Sharing the kinetic energy among the terms of the potential 2r^(3/2) + r⁴

In the continuum in three dimensions, H = −∇² + V(r) (ħ = 1, mass ½), with V(r) = 2r^(3/2) + r⁴. Bound the lowest level E for ℓ = 0, ℓ = 1 and ℓ = 3 by splitting H into two one-term problems. Errors, in brackets, are relative to the kinetic energy.

Bounds are rounded outwards (lower ones down, upper ones up), and the scaled levels ε are rounded down. Errors come from the printed numbers.

Give each term a share x of T = −∇². The lowest level of a sum is at least the sum of the lowest levels, which by scaling are 2^(4/7) x^(3/7) ε for 2r^(3/2) and x^(2/3) ε for r⁴. Each ε is the level for coefficients of unit size. It depends on λ, where the centrifugal term is (λ² − ¼)/r². Validated node counts bound ε from below. The best shares make ⟨T⟩ equal in the pieces' own ground states. Next, λ²/r² can have its own shares y, so that a piece's kinetic part is proportional to x(−d²/dr² − 1/(4r²)) + yλ²/r², and its own λ is λ√(y/x). The best y make the pieces agree on ⟨1/r²⟩ too. Moments are uncertified, as is a piece's slack, which is its energy in the true state minus its lowest level. Errors are measured from the middle of the true level's interval.

For ℓ = 0, λ = 0.5, and the true level has 5.44099 < E < 5.44100, ⟨T⟩ ≈ 2.99 and ⟨1/r²⟩ ≈ 3.80. With ε = 2.70809 and 3.79967, equal shares give 2.9900 + 2.3936, or E ≥ 5.383 (1.9%), and ⟨T⟩ ≈ 2.56 and 3.19. Shares 0.384 and 0.616 give 2.6702 + 2.7508, or E ≥ 5.421 (0.67%), with ⟨T⟩ ≈ 2.98 and 2.98, and ⟨1/r²⟩ ≈ 4.12 and 3.59. With both kinds of share:
term | x | y | own λ | ε | level | ⟨1/r²⟩ | share of slack
2r^(3/2) | 0.35 | 0.45 | 0.56695 | 2.81515 | 2.6676 | 3.81 | 68%
r⁴ | 0.65 | 0.55 | 0.45993 | 3.67762 | 2.7596 | 3.81 | 32%
This sums to E ≥ 5.427 (0.47%), so y removes 30% of the error. The radial function exp(−½(r/b)²) has ⟨H⟩ ≈ 1.5/b² + 2.55691b^(3/2) + 3.75b⁴. At b = 0.706 that is 3.0094 + 1.5168 + 0.9316, so E ≤ 5.458 (0.57%). The radial function exp(−½(r/b)^2.2) has ⟨H⟩ ≈ 1.75163/b² + 2.292675b^(3/2) + 2.67513b⁴. At b = 0.766 that is 2.98528 + 1.53704 + 0.92100, so E ≤ 5.4434 (0.080%).

For ℓ = 1, λ = 1.5, and the true level has 9.39753 < E < 9.39754, ⟨T⟩ ≈ 5.36 and ⟨1/r²⟩ ≈ 1.37. With ε = 4.25082 and 7.10844, equal shares give 4.693 + 4.478, or E ≥ 9.17 (4.2%), and ⟨T⟩ ≈ 4.02 and 5.97. Shares 0.304 and 0.696 give 3.7920 + 5.5827, or E ≥ 9.374 (0.44%), with ⟨T⟩ ≈ 5.35 and 5.35, and ⟨1/r²⟩ ≈ 1.46 and 1.33. With both kinds of share:
term | x | y | own λ | ε | level | ⟨1/r²⟩
2r^(3/2) | 0.25 | 0.344 | 1.7595 | 4.63523 | 3.80244 | 1.37
r⁴ | 0.75 | 0.656 | 1.4029 | 6.76675 | 5.58583 | 1.37
This sums to E ≥ 9.3882 (0.17%), so y removes 60% of the error. The radial function r exp(−½(r/b)^2.3) has ⟨H⟩ ≈ 3.281106/b² + 3.15497b^(3/2) + 4.95635b⁴. At b = 0.783 that is 5.35176 + 2.18594 + 1.86298, so E ≤ 9.4007 (0.059%).

For ℓ = 3, λ = 3.5, and the true level has 18.18285 < E < 18.18287, ⟨T⟩ ≈ 10.8 and ⟨1/r²⟩ ≈ 0.665. With ε = 7.10007 and 14.9234, equal shares give 7.839 + 9.401, or E ≥ 17.24 (8.7%), and ⟨T⟩ ≈ 6.72 and 12.5. Shares 0.218 and 0.782 give 5.4924 + 12.6670, or E ≥ 18.159 (0.22%), with ⟨T⟩ ≈ 10.8 and 10.8, and ⟨1/r²⟩ ≈ 0.695 and 0.657. With both kinds of share:
term | x | y | own λ | ε | level | ⟨1/r²⟩
2r^(3/2) | 0.16 | 0.238 | 4.2687 | 8.14169 | 5.51620 | 0.665
r⁴ | 0.84 | 0.762 | 3.3335 | 14.2223 | 12.66162 | 0.666
This sums to E ≥ 18.1778 (0.047%), so y removes 79% of the error. The radial function r³ exp(−½(r/b)^2.3) has ⟨H⟩ ≈ 6.29437/b² + 4.73213b^(3/2) + 12.44914b⁴. At b = 0.763 that is 10.81193 + 3.15387 + 4.21927, so E ≤ 18.1851 (0.021%).